Four electrons on a ring with a barrier

Four electrons (ħ = m = 1) move in the continuum on a ring of circumference 4, with −2 ≤ x ≤ 2, in the potential v(x) = χ[−0.5, 0.5], where χ is 1 on its interval and 0 elsewhere. They have the softened Coulomb repulsion w(r) = 1/√(r² + 0.25) along the chord r = (4/π)|sin(πΔx/4)|. E is the lowest singlet without flux. What does a flux Φ of half a quantum do?

Bounds, including those on w and one-electron levels, are rounded outwards (lower ones down, upper ones up). Tabulated gaps come from the printed numbers.

The lowest one-electron levels are:
Φ | orbital | free wavenumber | energy to first order in v | certified at least
0 | 1 | 0 | 0 + 0.250 | 0.175
0 | 2, 3 | ±(1/2)π | 1.234 + 0.250 ± 0.159 | 1.315, 1.675
0 | 4, 5 | ±π | 4.935 + 0.250 ± 0 | 5.174, 5.215
½ | 1, 2 | ±(1/4)π | 0.308 + 0.250 ± 0.225 | 0.330, 0.715
½ | 3, 4 | ±(3/4)π | 2.776 + 0.250 ± 0.075 | 2.938, 3.147
Dropping w gives E ≥ 2 × 0.175 + 2 × 1.315 = 2.980, and w ≥ w(4/π) ≥ 0.731 for each of six pairs raises that to 7.366.

A preliminary trial state gives E ≤ 9.3. Bazley's inequality w ≥ P[P(w + c)⁻¹P]⁻¹P − c holds for any projection P and shift c > 0. If P keeps the orbital products with energy under the cutoff 9.3 + 6c, all others stay at or above 9.3, and a finite matrix gives the bound. Projected singly, the pairs in the orbitals (1,1,2,2), even or odd under exchange, would trade means for harmonic means:
pair | number | ⟨w⟩ | 1/⟨1/(w + 0.5)⟩ − 0.5
(1,1) even | 1 | 1.179 | 1.085
(1,2) odd | 3 | 1.144 − 0.278 ≈ 0.866 | 0.846
(1,2) even | 1 | 1.144 + 0.278 ≈ 1.422 | 1.338
(2,2) even | 1 | 1.188 | 1.072
First order is about 2.980 + 1.179 + 3 × 0.866 + 1.422 + 1.188 ≈ 9.367. The cutoff 12.3 keeps 33 singlets and gives 9.267. The best trial state's main configurations in the first eight orbitals have these uncertified weights.
orbitals | energy | in that matrix's lowest state | in the best trial state
(1,1,2,2) | 2 × 0.175 + 2 × 1.315 = 2.980 | 0.9767 | 0.9758
(1,2,2,3) | 0.175 + 2 × 1.315 + 1.675 = 4.480 | 0.0103 | 0.0105
(1,1,3,3) | 2 × 0.175 + 2 × 1.675 = 3.700 | 0.0050 | 0.0047
(2,2,3,3) | 2 × 1.315 + 2 × 1.675 = 5.980 | 0.0037 | 0.0039
(1,2,3,4) | 0.175 + 1.315 + 1.675 + 5.174 = 8.339 | 0.0027 | 0.0029
(1,1,2,4) | 2 × 0.175 + 1.315 + 5.174 = 6.839 | 0.0010 | 0.0011
(1,1,4,4) | 2 × 0.175 + 2 × 5.174 = 10.698 | 0.0003 | 0.0003
all others | – | 0.0003 | 0.0008

Rayleigh–Ritz gives upper bounds, and gaps are relative to w's effect, 6.32.
c | cutoff | states | lower | upper | gap | time
0.5 | 12.3 | 33 | 9.267 | 9.304 | 0.59% | 60 ms
2 | 21.3 | 102 | 9.2940 | 9.2982 | 0.066% | 80 ms
5 | 39.3 | 403 | 9.29725 | 9.29762 | 0.0059% | 0.23 s
10 | 69.3 | 1276 | 9.297529 | 9.297572 | 0.00068% | 1.7 s
At the fixed cutoff 39.3, c = 0.25 gives 9.29624, c = 2.5 gives 9.29703, c = 5 gives 9.29725 and c = 5.5 gives only the omitted states' 39.3 − 6 × 5.5 = 6.3. Altogether 9.297529 ≤ E ≤ 9.297572. Even without w, the enclosures of the orbital energies would leave a gap of 2.4×10⁻⁵.

The same method encloses the other states.
state | bound without w | main orbitals and weight | lower | upper | minus E
lowest triplet at Φ = 0 | 3.340 | (1,1,2,3), 99% | 9.50382 | 9.50396 | [0.206248, 0.206431]
lowest quintet at Φ = 0 | 8.339 | (1,2,3,4), over 99% | 14.113279 | 14.113323 | [4.815707, 4.815794]
lowest singlet at Φ = ½ | 2.090 | (1,1,2,2), 99% | 8.346051 | 8.346093 | [−0.951521, −0.951436]
lowest triplet at Φ = ½ | 4.313 | (1,1,2,3), 99% | 10.50624 | 10.50639 | [1.208668, 1.208861]
lowest quintet at Φ = ½ | 7.130 | (1,2,3,4), over 99% | 12.902011 | 12.902046 | [3.604439, 3.604517]
The flux lowers the ground state by between 0.951436 and 0.951521. The ground state is a singlet at both fluxes.

Other repulsions give:
w | ground state at Φ = 0 | at Φ = ½ | shift
0.1/√(r² + 0.25) | singlet [3.61971, 3.61975] | singlet [2.72189, 2.72193] | [−0.89786, −0.89778]
0.25/√(r² + 0.25) | singlet [4.57364, 4.57368] | singlet [3.66493, 3.66497] | [−0.90875, −0.90867]
0.5/√(r² + 0.25) | singlet [6.15613, 6.15620] | singlet [5.23127, 5.23134] | [−0.92493, −0.92479]
1.5/√(r² + 0.25) | singlet [12.41245, 12.41290] | singlet [11.43969, 11.44014] | [−0.97321, −0.97231]